Power iteration with two-sided bounds for the quantum dimer model on a graph of eight sites and 14 bonds

The bonds ⟨ij⟩ are 1–2, 1–3, 1–4, 2–5, 2–6, 3–5, 3–7, 4–6, 4–7, 4–8, 5–8, 6–7, 6–8, 7–8. The states are the coverings of all sites by disjoint bonds. Each way of re-pairing two dimers has amplitude −t, and adds v to the energy of the covering that allows it. Enclose the lowest eigenvalue E₀ for
  (a) t = 1; v = −1
  (b) t = 2; v = −1
  (c) t = 1; v = −2

Bounds are rounded outwards (lower ones down, upper ones up). Percentages come from the rounded numbers as printed.

(a) No off-diagonal element is positive, so by Perron–Frobenius some ground state is nonnegative and has every symmetry. Up to the site permutations (1 2 5 3)(4 6 8 7) and (1 5)(4 8), the amplitudes (with their weights) are ψ₁ on [1–2 3–5 4–6 7–8] (2), ψ₂ on [1–2 3–5 4–7 6–8] (2), ψ₃ on [1–2 3–5 4–8 6–7] (2), ψ₄ on [1–2 3–7 4–6 5–8] (4), ψ₅ on [1–4 2–6 3–7 5–8] (1). The weight w counts the configurations that share an amplitude. H is symmetric for the squared norm Σ wψ², and ⟨H⟩ = Σ wψ(Hψ)/Σ wψ². On the amplitudes, H acts as
  (Hψ)₁ = −5ψ₁ − 2ψ₂ − ψ₃ − 2ψ₄
  (Hψ)₂ = −2ψ₁ − 3ψ₂ − ψ₃
  (Hψ)₃ = −ψ₁ − ψ₂ − 4ψ₃
  (Hψ)₄ = −ψ₁ − 2ψ₄ − ψ₅
  (Hψ)₅ = −4ψ₄ − 4ψ₅

For any positive ψ, E₀ lies between the least and the greatest ratio Hψ/ψ (Collatz–Wielandt), taken entry by entry. A well-chosen constant minus H amplifies the ground state. Apply −1 − H repeatedly, removing common factors. Each row gives valid bounds, rounded outwards, with the first entry that sets each, and the best are kept:
ψ | Hψ | least ratio | greatest ratio
(1, 1, 1, 1, 1) | (−10, −6, −6, −4, −8) | −10.0000 (ψ₁) | −4.0000 (ψ₄)
(9, 5, 5, 3, 7) | (−66, −38, −34, −22, −40) | −7.6000 (ψ₂) | −5.7142 (ψ₅)
(57, 33, 29, 19, 33) | (−418, −242, −206, −128, −208) | −7.3334 (ψ₁) | −6.3030 (ψ₅)
(361, 209, 177, 109, 175) | (−2618, −1526, −1278, −754, −1136) | −7.3015 (ψ₂) | −6.4914 (ψ₅)
The last ψ has ⟨H⟩ = −3508020/488811 ≤ −7.1766.

Hence −7.3015 ≤ E₀ ≤ −7.1766, a gap of 5.7% of the trial energy's depth below the best unsymmetrized configuration (at −5). Numerically (uncertified) E₀ ≈ −7.1969, so the lower bound has 84% of the slack.

(b) Now
  (Hψ)₁ = −5ψ₁ − 4ψ₂ − 2ψ₃ − 4ψ₄
  (Hψ)₂ = −4ψ₁ − 3ψ₂ − 2ψ₃
  (Hψ)₃ = −2ψ₁ − 2ψ₂ − 5ψ₃
  (Hψ)₄ = −2ψ₁ − 2ψ₄ − 2ψ₅
  (Hψ)₅ = −8ψ₄ − 4ψ₅

Apply −H repeatedly:
ψ | Hψ | least ratio | greatest ratio
(1, 1, 1, 1, 1) | (−15, −9, −9, −6, −12) | −15.0000 (ψ₁) | −6.0000 (ψ₄)
(5, 3, 3, 2, 4) | (−51, −35, −31, −22, −32) | −11.6667 (ψ₂) | −8.0000 (ψ₅)
(51, 35, 31, 22, 32) | (−545, −371, −327, −210, −304) | −10.6863 (ψ₁) | −9.5000 (ψ₅)
(545, 371, 327, 210, 304) | (−5703, −3947, −3467, −2118, −2896) | −10.6389 (ψ₂) | −9.5263 (ψ₅)
The last ψ has ⟨H⟩ = −14071866/1352006 ≤ −10.4081.

Hence −10.6389 ≤ E₀ ≤ −10.4081, a gap of 4.3% of the trial energy's depth below the best unsymmetrized configuration (at −5). Numerically E₀ ≈ −10.4323, so the lower bound has 90% of the slack.

(c) Now
  (Hψ)₁ = −10ψ₁ − 2ψ₂ − ψ₃ − 2ψ₄
  (Hψ)₂ = −2ψ₁ − 6ψ₂ − ψ₃
  (Hψ)₃ = −ψ₁ − ψ₂ − 7ψ₃
  (Hψ)₄ = −ψ₁ − 4ψ₄ − ψ₅
  (Hψ)₅ = −4ψ₄ − 8ψ₅

Apply −4 − H repeatedly:
ψ | Hψ | least ratio | greatest ratio
(1, 1, 1, 1, 1) | (−15, −9, −9, −6, −12) | −15.0000 (ψ₁) | −6.0000 (ψ₄)
(11, 5, 5, 2, 8) | (−129, −57, −51, −27, −72) | −13.5000 (ψ₄) | −9.0000 (ψ₅)
(85, 37, 31, 19, 40) | (−993, −423, −339, −201, −396) | −11.6824 (ψ₁) | −9.9000 (ψ₅)
(653, 275, 215, 125, 236) | (−7545, −3171, −2433, −1389, −2388) | −11.5544 (ψ₁) | −10.1186 (ψ₅)
The last ψ has ⟨H⟩ = −13902078/1214714 ≤ −11.4447.

Hence −11.5544 ≤ E₀ ≤ −11.4447, a gap of 7.6% of the trial energy's depth below the best unsymmetrized configuration (at −10). Numerically E₀ ≈ −11.4795, so the lower bound has 68% of the slack.